Boundary terms in a cluster bound for the Hubbard model of poly(vinylidene 2,5-pyridinylene)

An infinite chain of C7H5N units is modelled by one π orbital on each of the sites A, B, C, E, F, G, L (carbon); D (imine nitrogen). Each cell's bonds, with the far end's cell offset in brackets, are of nine types:
  α: A–B, with t = 2.6
  β: C–D, with t = 2.4
  γ: C–L, with t = 2.4
  δ: D–E, with t = 2.4
  ζ: E–F, with t = 2.4
  θ: F–G, with t = 2.4
  ι: G–L, with t = 2.4
  ν: A–C, with t = 2.2
  ξ: F–A(1), with t = 2.2
Coordination numbers are 3 for A, C and F, 1 for B, and 2 for D, E, G and L.

  H = −Σ_bonds t T_ij + Σ_sites [(U/2) q_i² + ε q_i],

with T_ij = Σ_σ (c†_iσ c_jσ + h.c.) and q_i = n_i − 1. Here U = 4; ε = 0 on A, B, C, E, F, G and L; ε = −1.2 on D. Energies are in eV. There is n = 1 electron per site, and e is the ground-state energy per site.

Take the clusters I = C0 D0 E0 F0 G0 L0 and II = E0 F0 G0 A1 B1 C1, with sites numbered 1 to 6 in that order. Sites are named by position, so B1 is site B of cell 1. Which equalities between the means of equivalent operators raise their lower bound on e most, starting from equal weights?

Bounds are rounded outwards (lower ones down, upper ones up). Gaps and percentages come from the printed numbers.

Averaging a ground state over the lattice's symmetries keeps its energy and gives equivalent terms equal means. So if a cluster operator h has the same total coefficient, for each type of term, as one cell of H − μ Σ q_i, then 8e = ⟨h⟩, which is at least the lowest level λ of h over all sectors of particle number and Sᶻ. Each bound has its own best μ, and a cluster's means refer to a mixture of the lowest states of h with the right density. Cluster I has the bonds β 12, γ 16, δ 23, ζ 34, θ 45, ι 56. Cluster II has the bonds α 45, ζ 12, θ 23, ν 46, ξ 24. Equal weights on all their symmetric copies give
  h on I = −2.4(T_12 + T_16 + T_23 + T_56) − 1.2(T_34 + T_45) + (q_1² + q_3² + q_4² + q_5²) + 2(q_2² + q_6²) − 1.2 q_2 − μ[(q_2 + q_6) + 0.5(q_1 + q_3 + q_4 + q_5)],
  h on II = −2.6 T_45 − 1.2(T_12 + T_23) − 2.2(T_24 + T_46) + 2(q_4² + q_5²) + (q_1² + q_2² + q_3² + q_6²) − μ[(q_4 + q_5) + 0.5(q_1 + q_2 + q_3 + q_6)],
and, adding the two λ, e ≥ −2.5895 at μ ≈ −0.79. The largest sector has 400 states. Some of the means that should agree are (uncertified)
  q_1² in I 0.425, q_6² in II 0.246;
  q_3² in I 0.413, q_1² in II 0.221;
  q_5² in I 0.412, q_3² in II 0.221;
  T_34 in I 1.240, T_12 in II 1.203;
  T_45 in I 1.238, T_23 in II 1.203;
  q_1 in I −0.014, q_6 in II 0.030;
  q_3 in I −0.028, q_1 in II 0.005.

Upper bounds come from trial states. Uncorrelated sites, filled at random so as to minimize just the on-site terms, have energy 0. A Hartree–Fock state with no appreciable local spins and about equal densities on equivalent sites gives e ≤ −2.2634. Matrix-product states of bond dimension 16, 40 and 100 give e ≤ −2.3379, −2.3761 and −2.3788. A gap is the distance from a lower bound to −2.3788, relative to the energy 2.3788 gained over the uncorrelated sites.

If operators O₁ and O₂ are equivalent in the lattice, a multiple of O₁ − O₂ may be added to h, and the best one forces ⟨O₁⟩ = ⟨O₂⟩. We write S_i for the spin at i, X_ij = Σ_σ (c†_iσ c_jσ + h.c.)(n_i,−σ − ½) and S_ij = ½ c†_i σ c_j + h.c. (σ being the Pauli matrices). For the five types of operator whose means disagree most, among simple ones on up to three orbitals, imposing just the most violated relation gives
  q_3² T_45 in I − q_1² T_23 in II, with mean 0.357: e ≥ −2.5693;
  q_5² T_34 in I − q_3² T_12 in II, with mean 0.356: e ≥ −2.5694;
  q_3² in I − q_1² in II, with mean 0.192: e ≥ −2.5762;
  q_5² in I − q_3² in II, with mean 0.191: e ≥ −2.5763;
  X_13 in II − X_35 in I, with mean 0.181: e ≥ −2.5763.
Each step below makes such trials and keeps the best, reoptimizing all coefficients. An arrow is a translation, and ~ another symmetry.
step | O₁ | O₂ | their sites | ⟨O₁⟩, ⟨O₂⟩ before | both after | lower bound | its rise as a share of the starting gap
1 | q_3² T_45 in I | q_1² T_23 in II | E0 F0 G0 → E0 F0 G0 | 0.513, 0.156 | 0.419 | −2.5693 | 10%
2 | q_1² in I | q_6² in II | C0 → C1 | 0.425, 0.253 | 0.375 | −2.5560 | 6.3%
3 | q_5² T_34 in I | q_3² T_12 in II | G0 E0 F0 → G0 E0 F0 | 0.510, 0.223 | 0.446 | −2.5465 | 4.5%
4 | q_2² in II | q_4² in I | F0 → F0 | 0.420, 0.356 | 0.398 | −2.5447 | 0.9%
5 | S_4·S_35 in I | S_2·S_13 in II | F0 E0 G0 → F0 E0 G0 | −0.297, −0.341 | −0.315 | −2.5436 | 0.5%
6 | q_5 T_34 in I | q_3 T_12 in II | G0 E0 F0 → G0 E0 F0 | −0.040, −0.105 | −0.050 | −2.5433 | 0.1%
7 | q_3 T_45 in I | q_1 T_23 in II | E0 F0 G0 → E0 F0 G0 | −0.069, −0.121 | −0.078 | −2.5431 | 0.1%
8 | S_1·S_3 in II | S_3·S_5 in I | E0 G0 → E0 G0 | 0.044, 0.020 | 0.023 | −2.5426 | 0.2%
9 | q_3² in I | q_1² in II | E0 → E0 | 0.396, 0.371 | 0.389 | −2.5422 | 0.2%
10 | q_5² in I | q_3² in II | G0 → G0 | 0.397, 0.361 | 0.387 | −2.5406 | 0.8%
11 | q_6 in II | q_1 in I | C1 → C0 | 0.007, −0.026 | −0.017 | −2.5405 | 0.05%
12 | T_13 in II | T_35 in I | E0 G0 → E0 G0 | 0.119, 0.074 | 0.087 | −2.5403 | 0.1%

Steps 1, 3, 5, 6, 7, 8 and 12 bring in operators that h did not contain. Rounded to three decimals, the final certificate, at μ = −0.255, adds to h
  0.062(q_3² T_45 in I − q_1² T_23 in II) + 1.204(q_1² in I − q_6² in II) + 0.062(q_5² T_34 in I − q_3² T_12 in II) + 0.868(q_2² in II − q_4² in I) + 0.389(S_4·S_35 in I − S_2·S_13 in II) + 0.049(q_5 T_34 in I − q_3 T_12 in II) + 0.039(q_3 T_45 in I − q_1 T_23 in II) + 0.517(S_1·S_3 in II − S_3·S_5 in I) + 0.68(q_3² in I − q_1² in II) + 0.665(q_5² in I − q_3² in II) + 0.088(q_6 in II − q_1 in I) + 0.051(T_13 in II − T_35 in I).
With 0, 1, 2, … electrons the lowest levels are about 9.95, 3.49, −2.18, −5.90, −8.83, −10.58, −11.899, −10.45, −8.62, −5.79, −2.14, 3.26, 9.41 on I; 5.21, −0.47, −5.13, −7.08, −8.389, −8.424, −8.424, −8.422, −7.95, −6.24, −3.83, 1.28, 7.43 on II. The proved minima give e ≥ [−11.8987 − 8.4245]/8 = −2.5404. A separate certificate, not shown, has less rounded coefficients, and its own minima over all particle numbers give −2.5403.

Optimizing the weights of H's terms imposes 10 relations and gives −2.5446. Whole families, with P_ij = c†_i↑ c†_i↓ c_j↓ c_j↑ + h.c., Y_ij = Σ_σ (c†_iσ c_jσ + h.c.)(n_i,−σ − n_j,−σ)² and R_kij = c†_k↑ c†_k↓ (c_i↓ c_j↑ + c_j↓ c_i↑) + h.c., add to that:
family | more relations | lower bound | share of that gap closed
+ q_k² S_i·S_j | 3 | −2.5414 | 1.9%
+ S_i·S_j | 3 | −2.5414 | 1.9%
+ P_ij | 3 | −2.5422 | 1.4%
+ X_ij | 6 | −2.5422 | 1.4%
+ q_i q_j | 3 | −2.5423 | 1.4%
+ q_k² T_ij | 3 | −2.5423 | 1.4%
+ R_kij | 3 | −2.5425 | 1.3%
+ S_k·S_ij | 3 | −2.5430 | 1.0%
+ q_k T_ij | 3 | −2.5432 | 0.8%
+ T_ij | 1 | −2.5439 | 0.4%
+ q_i² q_j² | 3 | −2.5442 | 0.2%
+ Y_ij | 3 | −2.5444 | 0.1%
+ q_k S_i·S_j | 3 | −2.5444 | 0.1%
+ q_i q_j² | 6 | −2.5444 | 0.1%
+ q_k q_i q_j | 1 | −2.5445 | 0.1%
+ the families on up to two orbitals together | 28 | −2.5404 | 2.5%
+ the families on up to three orbitals together | 47 | −2.5394 | 3.1%
The first eight families' largest mismatches at the optimized weights are q_1² S_2·S_3 in II −0.030 against q_3² S_4·S_5 in I −0.073; S_1·S_3 in II 0.083 against S_3·S_5 in I 0.021; P_35 in I −0.007 against P_13 in II −0.087; X_13 in II 0.129 against X_35 in I 0.013; q_3 q_5 in I −0.006 against q_1 q_3 in II −0.090; q_3² T_45 in I 0.460 against q_1² T_23 in II 0.392; R_435 in I 0.357 against R_213 in II 0.318; S_4·S_35 in I −0.304 against S_2·S_13 in II −0.353.
The last row took 5 s from a warm start, and the twelve chosen relations reach 98% of its gain over their starting point.

The gap 0.1606 of the best bound splits among the terms of H by the difference of their uncertified means:
term | coefficient per site | mean in the bound | in the best trial state | part of the gap
q_i² on A | 0.25 | 0.425 | 0.381 | −0.011
q_i² on B | 0.25 | 0.242 | 0.334 | 0.023
q_i² on C | 0.25 | 0.381 | 0.405 | 0.006
T_ij on α bonds | −0.325 | 1.166 | 1.650 | −0.157
T_ij on β bonds | −0.3 | 1.222 | 1.195 | 0.008
T_ij on γ bonds | −0.3 | 1.238 | 1.204 | 0.010
T_ij on δ bonds | −0.3 | 1.366 | 1.307 | 0.018
T_ij on ζ bonds | −0.3 | 1.244 | 1.206 | 0.011
T_ij on θ bonds | −0.3 | 1.245 | 1.201 | 0.013
T_ij on ι bonds | −0.3 | 1.368 | 1.317 | 0.015
T_ij on ν bonds | −0.275 | 1.351 | 0.666 | 0.188
T_ij on ξ bonds | −0.275 | 0.807 | 0.663 | 0.040
Six smaller terms, not listed, make up −0.003.

Result: −2.5394 ≤ e ≤ −2.3788 eV, a gap of 6.8%. The lower bound comes from adding the families on up to three orbitals together, by a separate certificate that is not shown. The best mean-field energy found, −2.2634, is too high by 0.1154 to 0.2760.